A spin glass with unequal bonds on the two-leg ladder, repeating every 24 sites

The infinite two-leg ladder consists of the integer points (x, y) with y = 0 or 1, with metric R² = x² + y². Spins σ = ±1 have H = −Σ J σσ′, with bonds on the pairs at R² = 1. The couplings have period (12,0). A cell's sites are a (0,0), b (1,0), c (2,0), d (3,0), e (4,0), f (5,0), g (6,0), h (7,0), i (8,0), j (9,0), k (10,0), l (11,0), m (0,1), n (1,1), o (2,1), p (3,1), q (4,1), r (5,1), s (6,1), t (7,1), u (8,1), v (9,1), w (10,1), x (11,1). Two letters name a bond, which may cross into the next cell. Unless listed, J = 1.

Sample 1: J = −1 on ab, am, dp, ij, mx, pq, rs; J = 2 on eq, iu, qr; J = −3 on kl; J = 3 on bn, de, st, tu, uv.
Sample 2: J = −1 on fr, ht, op, vw; J = −2 on tu; J = 2 on ab, bn, de, gh, jk, uv; J = −3 on am; J = 3 on bc, cd, ij, jv, lx.
Sample 3: J = −1 on dp, eq, iu, jv, pq, uv; J = −2 on bc, fg, mx; J = 2 on gs, hi, kl, rs, vw; J = 3 on jk, lx.
Sample 4: J = −1 on ab, al, co, de, ij; J = −2 on cd, eq, kl; J = 2 on am, hi, lx, mn; J = −3 on bn, dp; J = 3 on fg, fr, jv, kw, mx, rs, st.

Bound each sample's ground-state energy per cell, E₀, over all configurations of the infinite lattice.

Per cell, E = −S + 2W, where S is the sum of the strengths |J|, and W is that sum over the broken (positive) terms. A loop with a negative product of J is frustrated: it must break a bond. If such loops are weighted so that those through each term add to at most its strength, their total weight is at most W. Those tried here repeat no letter, and loops must close in the infinite lattice.

Sample 1 has S = 51. Its shortest candidates have 4 terms (cdpo, fgsr, ijvu, klxw), and the best weights give W ≥ 4.
The certificate puts weight 1 on cdpo, fgsr, ijvu, klxw. So E₀ ≥ −51 + 2·4 = −43.
Setting σ = +1 only on b, c, j, k, m, n, o, p breaks cd, jv, kw, rs, so W = 4 and E₀ = −43. A ground state can break terms with spare strength only at zero density, and here these are ab, al, am, bc, bn, de, ef, eq, gh, hi, ht, iu, jk, kl, mn, mx, no, pq, qr, st, tu, uv, vw.

Sample 2 has S = 55. Its shortest candidates have 4 terms (abnm, alxm, cdpo, efrq, fgsr, ghts, jkwv), and the best weights give W ≥ 6.
The certificate puts weight 1 on abnm, alxm, cdpo, efrq, ghts, jkwv. So E₀ ≥ −55 + 2·6 = −43.
Setting σ = +1 only on m, r, s, t breaks gs, mn, mx, op, qr, vw, so W = 6 and E₀ = −43. Strength is spare on ab, am, bc, bn, cd, de, fg, gh, hi, ij, iu, jk, jv, kl, lx, no, pq, rs, tu, uv, wx.

Sample 3 has S = 48. Its shortest candidates have 4 terms (alxm, bcon, cdpo, deqp, efrq, fgsr, hiut, ijvu, jkwv), and the best weights give W ≥ 6.
The certificate puts weight 1 on alxm, bcon, deqp, fgsr, hiut, jkwv. So E₀ ≥ −48 + 2·6 = −36.
Setting σ = −1 only on c, d, e, f, m, n, o, p, u breaks am, bn, dp, fr, jv, tu, so W = 6 and E₀ = −36. Strength is spare on ab, bc, cd, ef, fg, gh, gs, hi, ij, jk, kl, lx, mn, mx, op, qr, rs, st, uv, vw, wx.

Sample 4 has S = 61. Its shortest candidates have 4 terms (alxm, cdpo, deqp, efrq, ijvu, klxw), and the best weights give W ≥ 6.
The certificate puts weight 1 on alxm, cdpo, deqp, efrq, ijvu, klxw. So E₀ ≥ −61 + 2·6 = −49.
Setting σ = +1 only on b, c, e, j, k, p, v, w breaks al, ef, op, pq, uv, wx, so W = 6 and E₀ = −49. Strength is spare on ab, am, bc, bn, cd, dp, fg, fr, gh, gs, hi, ht, jk, jv, kl, kw, mn, mx, no, rs, st, tu, vw.

All this took 0.1 s, with the cell's loops already listed.